CH₃ torsion in methacryloyl bromide: the A–E splitting

The CH₃ group of methacryloyl bromide (SMILES C=C(C)C(=O)Br), with the dihedral O–C–C–C(also bonded to H and H) near 180°, turns about its C–C bond. In cm⁻¹, on 2π-periodic functions,

H = −5.41 d²/dφ² + V, V = 675(1 − cos 3φ)/2 − (1 − cos 6φ)/2.

V was fitted to MP2/def2-TZVP energies along a relaxed scan, and F = 5.41 comes from the reduced moment of inertia; the rounded numbers define H.

H mixes the waves exp(imφ) only within a class of m modulo 3. Let E_A and E_E be the lowest levels for m ≡ 0 and m ≡ 1, and bound δ = E_E − E_A. All claims are about this model, not about experiment.

Bounds, including derived ones, are rounded outwards (lower ones down, upper ones up). Widths, ratios and the difference of two Ritz values come from the printed numbers.

With c = cos 3φ, V = 336.5 − 337.5c + c² ≥ 0. The positive function exp(bc) has local energy Hψ/ψ = V + 48.69(bc − b²(1 − c²)). At b = 1.73 that is 190.7757 − 253.2663c + 146.7243c², least at c = 0.863, so by Barta's inequality both levels are at least 81.48.

In plane waves the diagonal is 5.41m² + 337, and m is coupled to m ± 3 by −168.75 and to m ± 6 by 0.25. For E_E keep the 5 waves m = −5, −2, 1, 4, 7, whose diagonal entries are 472.25, 358.64, 342.41, 423.56, 602.09. The lowest eigenvector of this block is about (0.254, 0.574, 0.655, 0.399, 0.132), and gives E_E ≤ 91.7.

Since V ≥ 0 and E_E ≤ 91.7, on the omitted waves H − E_E is at least the diagonal matrix 5.41m² − 91.7, which is 254.54 at m = −8, 449.3 at m = 10, 562.91 at m = −11 and 822.59 at m = 13, and larger beyond. Eliminating them (a Schur complement) therefore takes at most Σₘ H_am H_mb/(5.41m² − 91.7) from the block, as a matrix in a and b. The corners lose 168.75²/254.54 + 0.25²/562.91 = 111.87 at m = −5 and 168.75²/449.3 + 0.25²/822.59 = 63.380 at m = 7; the off-diagonal entries beside them lose −0.166 and −0.0939, and the diagonal loses 0.000246 at m = −2 and 0.000139 at m = 4. With 80.4 subtracted from its diagonal, the lowered block has the positive pivots 280.0, 176.7, 101.2, 62.47, 5.2. So E_E ≥ 80.4.

Keeping more waves of least |m| in each class gives:

waves | E_A | E_E | δ | width/final δ | time
1 | ≤ 337.0 | ≤ 342.5 | no bound | – | 2 ms
3 | [−126, 122] | [−2485, 126] | [−2607, 252] | 5300000 | 10 ms
5 | [83.71, 90.56] | [80.4, 91.7] | [−11, 8] | 35000 | 20 ms
7 | [87.19, 87.42] | [87.12, 87.52] | [−0.30, 0.33] | 1200 | 30 ms
9 | [87.2673, 87.2710] | [87.2666, 87.2748] | [−0.005, 0.008] | 24 | 50 ms
11 | [87.268136, 87.268170] | [87.268665, 87.268754] | [0.00049, 0.00062] | 0.24 | 60 ms
13 | [87.26814214, 87.26814232] | [87.26868176, 87.26868229] | [0.00053944, 0.00054015] | 0.0013 | 100 ms
15 | [87.2681421671, 87.2681421677] | [87.2686818336, 87.2686818355] | [0.0005396659, 0.0005396684] | 4.6×10⁻⁶ | 100 ms

With 1 wave the omitted floor, 48.69 at |m| = 3, is not above the rounded upper bound 337, so E_A has no Schur bound. Barta's bound misses E_A by 5.8, or 11000 times δ, and the Schur bound overtakes it with 5 waves. The two levels' brackets separate with 11 waves. The difference of two Ritz values is no bound: with 9 waves it is 0.0038. For methacryloyl bromide the splitting is 16.178 to 16.179 MHz, 9.98×10⁻⁵ of the free rotor's value 5.41 cm⁻¹.

Changing one thing at a time:

change | waves | E_A | δ | lower end/0.0005396659
CD₃ (F = 2.78) | 19 | [63.207, 63.208] | [1.304×10⁻⁶, 1.305×10⁻⁶] | 0.00242
CT₃ (F = 1.9) | 23 | [52.485, 52.486] | [1.542×10⁻⁸, 1.543×10⁻⁸] | 2.86×10⁻⁵
cos 6φ term dropped | 15 | [87.486, 87.487] | [0.000535090, 0.000535093] | 0.992
coefficient 675 lowered to 570 | 13 | [79.893, 79.894] | [0.001580, 0.001581] | 2.93
coefficient 675 raised to 780 | 15 | [94.084, 94.085] | [0.0001978, 0.0001979] | 0.367

Without the term in cos 6φ H is Mathieu's operator with q = 675/48.69 ≈ 13.8632. The deep-well formula 292.14·√(2/π)·q^(3/4)·exp(−4√q) gives 0.0005699, which is 1.07 times the certified 0.000535090.

Gaps and ratios use the printed bounds unless stated. Intermediate decimals and uncertified values are each rounded from full precision. The final splitting is the row with 15 waves.